Critical couplings of the exponential well, from Birman–Schwinger traces

In the continuum in three dimensions, H = −∇² − g v(r) (ħ = 1, mass ½), with v(r) = e^(−r). Bound states with ℓ = 1 appear at couplings g₁ < g₂ < …. Bound the first two from the sums Tₙ = Σⱼ gⱼ⁻ⁿ, then repeat for ℓ = 2 and for ℓ = 3.

Bounds are rounded outwards (lower ones down, upper ones up). Percentages come from the printed numbers.

At zero energy the radial function is r f, with f″ + 4f′/r = −g v f and f(0) = 1. It decays when the Jost function D(g) = f(∞) vanishes. Expanding f = Σ(−g)ⁿfₙ gives f₀ = 1 and fₙ₊₁(r) = ∫₀^r s v(s) [1 − (s/r)³] fₙ(s) ds/3, and these nested integrals were enclosed with piecewise Taylor polynomials in 0.3 s. With D = Σ(−g)ⁿdₙ:

d₁ = ∫ r v dr/3 = 1/3 ≈ 0.3333333
d₂ ≈ 0.04283693, d₃ ≈ 0.002968260, d₄ ≈ 0.0001290769, d₅ ≈ 3.852984×10⁻⁶, d₆ ≈ 8.383163×10⁻⁸

Decimals are shown rounded, and later steps use unrounded values. D is the determinant Π(1 − g/gⱼ) of a positive kernel, so T₁ = d₁, T₂ = d₁T₁ − 2d₂, and so on by Newton's identities:

T₂ ≈ 0.11111111 − 0.08567385 ≈ 0.02543726
T₃ ≈ 0.008479086 − 0.014278975 + 0.008904779 ≈ 0.003104890
T₄ ≈ 0.00103496322 − 0.00108965399 + 0.00098941984 − 0.00051630778 ≈ 0.0004184213
T₅ ≈ 0.00005821350, T₆ ≈ 8.194710×10⁻⁶

Positivity means Tₙ^(−1/n) < g₁ < Tₙ₋₁/Tₙ. By Bonferroni's inequalities, the first zero of D cut off at order n is a lower bound for odd n and an upper one for even n. A validated node count gives 7.04906 < g₁ < 7.04907, and brackets give each printed bound's relative error, from the middle of that interval.

n | Tₙ^(−1/n) | Tₙ₋₁/Tₙ | zero at order n
1 | 3.00 (57%) | none | 3.00 (57%)
2 | 6.26 (11%) | 13.11 (86%) | none
3 | 6.85 (2.8%) | 8.20 (16%) | 5.25 (26%)
4 | 6.991 (0.82%) | 7.43 (5.4%) | none
5 | 7.030 (0.27%) | 7.19 (2.0%) | 6.81 (3.4%)
6 | 7.0427 (0.090%) | 7.104 (0.78%) | 7.087 (0.54%)

Four traces also define a 2×2 Ritz problem, (T₁ − gT₂)(T₃ − gT₄) = (T₂ − gT₃)², or g² − 60.30386g + 386.6906 = 0. Its roots G₁ ≈ 7.2948 and G₂ ≈ 53.009 give g₁ ≤ 7.30, 1.5 times closer than T₃/T₄, and g₂ ≤ 53.1. Taking G₂⁻⁴ ≈ 1.27×10⁻⁷ out of T₄ raises that trace's bound from 6.99192 to g₁ ≥ 6.99245, which removes 0.93% of its error. Taking G₁⁻³ ≈ 0.0025761 out of T₃ gives g₂ ≥ 12.3, which is 27% below the node count's g₂ ≈ 16.921.

For ℓ = 2, the kernel is [1 − (s/r)⁵]/5:
d₁ = ∫ r v dr/5 = 1/5 = 0.2
d₂ ≈ 0.01710647, d₃ ≈ 0.0008484891, d₄ ≈ 0.00002785015
T₂ ≈ 0.040000000 − 0.034212933 ≈ 0.005787067
T₃ ≈ 0.0011574133 − 0.0034212933 + 0.0025454674 ≈ 0.0002815874
T₄ ≈ 0.000056317480 − 0.000098996262 + 0.000169697827 − 0.000111400612 ≈ 0.00001561843
Then g² − 134.6851g + 2057.732 = 0, so 15.90 ≤ g₁ ≤ 17.6 and, from T₃, 21.7 ≤ g₂ ≤ 117.2.

For ℓ = 3, the kernel is [1 − (s/r)⁷]/7:
d₁ = ∫ r v dr/7 = 1/7 ≈ 0.1428571
d₂ ≈ 0.009131687, d₃ ≈ 0.0003511055, d₄ ≈ 9.203385×10⁻⁶
T₂ ≈ 0.020408163 − 0.018263374 ≈ 0.002144789
T₃ ≈ 0.00030639844 − 0.00130452673 + 0.00105331647 ≈ 0.00005518818
T₄ ≈ 7.8840258×10⁻⁶ − 0.0000195855426 + 0.0000501579273 − 0.0000368135398 ≈ 1.642871×10⁻⁶
Then g² − 243.4289g + 6871.880 = 0, so 27.9 ≤ g₁ ≤ 32.6 and, from T₄, 33.9 ≤ g₂ ≤ 211.

In these two cases node counts give g₁ ≈ 16.313 and 29.258, and g₂ ≈ 29.880 and 46.518, so g₂/g₁ goes from 2.40 to 1.83 and 1.59. Bargmann's 1/T₁ now falls short of g₁ by 69% and 76%, and T₂^(−1/2) by 19% and 26%. These intervals don't order the second ℓ = 1 level and the first ℓ = 3 level, which the node count puts at g ≈ 16.921 and 29.258.